Saturation field of competing exchange on the bilayer anisotropic triangular lattice, J = (1, 0.6, −1)

Spins 1/2 sit on the infinite bilayer anisotropic triangular lattice. Its 2D cell has two sites (A1, A2), and A1(0,1) is A1 shifted by (0,1) cells. Each cell's seven bonds form three symmetry classes:
class 1, J₁ = 1: A1–A1(0,1), A1–A1(1,−1), A2–A2(0,1), A2–A2(1,−1) (in a layer, making separate nets)
class 2, J₂ = 0.6: A1–A1(1,0), A2–A2(1,0) (in a layer, making chains)
class 3, J₃ = −1: A1–A2 (rungs, making dimers)
H = Σ J Sᵢ·Sⱼ − h Σ Sᶻᵢ counts each bond once, with ħ = 1. Bound h*, the least h at which the fully polarized state is a ground state.

Bounds are rounded outwards (lower ones down, upper ones up), and a tiny safety margin can shift even round values. Gaps come from the printed bounds.

Let p₁, p₂, p₃ average the singlet projector Π = 1/4 − S·S by class, and n average ν = 1/2 − Sᶻ. A cell's energy exceeds the polarized state's by −4p₁ − 1.2 p₂ + p₃ + 2hn. Since 0 ≤ Πᵢⱼ ≤ νᵢ + νⱼ, and the antiferromagnetic couplings sum to 5.2 at A1, h* ≤ 5.2.

Give a magnon, or one flipped spin, the amplitudes u = 1, 1 on A1, A2, changing sign with each step along the second axis. A bond's Π is then (Δu)²/2, and by class Σ(Δu)² is 4 × 2² = 16, 0 and 0. So h* ≥ 16/(2 × 2) = 4.

This optimized state lies below the polarized one for h under its entry, by interval arithmetic.
state | h* ≥
one magnon, with Bloch phases (68°, −146°) per cell | 4.033
A search for compact bound states of two, three or four magnons found none that beats one magnon.

Spread the coefficients of −4p₁ − 1.2 p₂ + p₃ + 2hn over a cluster to make an operator W, perhaps with added terms whose weights cancel over equivalent places. If W ≥ 0, then summing its symmetry copies shows that no state lies below the polarized one, so h* ≤ h. Here is one of 12 clusters tried with tuned weights, the best trade-off of bound and simplicity in its size range:
I, a triangle with two of its twelve neighbours and one further site: A1, A1(1,0), A1(0,1), A2, A2(1,0), A2(1,−1)
The table has the best h at which a search by Newton's method certified each, to 0.001, with the number of free weights in brackets.
cluster | sites | equal weights | tuned weights | added pair terms | added three-site terms | gap relative to 4.033 | seconds
I | 6 | 4.501 | 4.034 (1) | none free | none free | 0.025% | 0.8

At h = 4.04, number the sites of I from 1 to 6 and share out these weights evenly:
Π, class 1, total −4: −4 over 1–3, 2–3, 4–6, 5–6
Π, class 2, total −1.2: −1.2 over 1–2, 4–5
Π, class 3, total 1: 1 over 1–4, 2–5
ν, total 8.08: 4.41 over 1, 2, 4, 5; 3.67 over 3, 6
With 1 to 6 flipped spins, W's lowest levels are 0.0022, 0.072, 0.92, 1.8, 4.9, 8.1. Interval Cholesky factorization proves W ≥ 0.0021 outside the polarized state, where it vanishes, so h* ≤ 4.04. The table's 4.034 comes from a separate certificate at that h, with the weights tuned to seven decimals.

The best upper bound is the table's entry for I with tuned weights, whose certificate isn't printed. So 4.033 ≤ h* ≤ 4.034. The two sides are only 0.001 apart.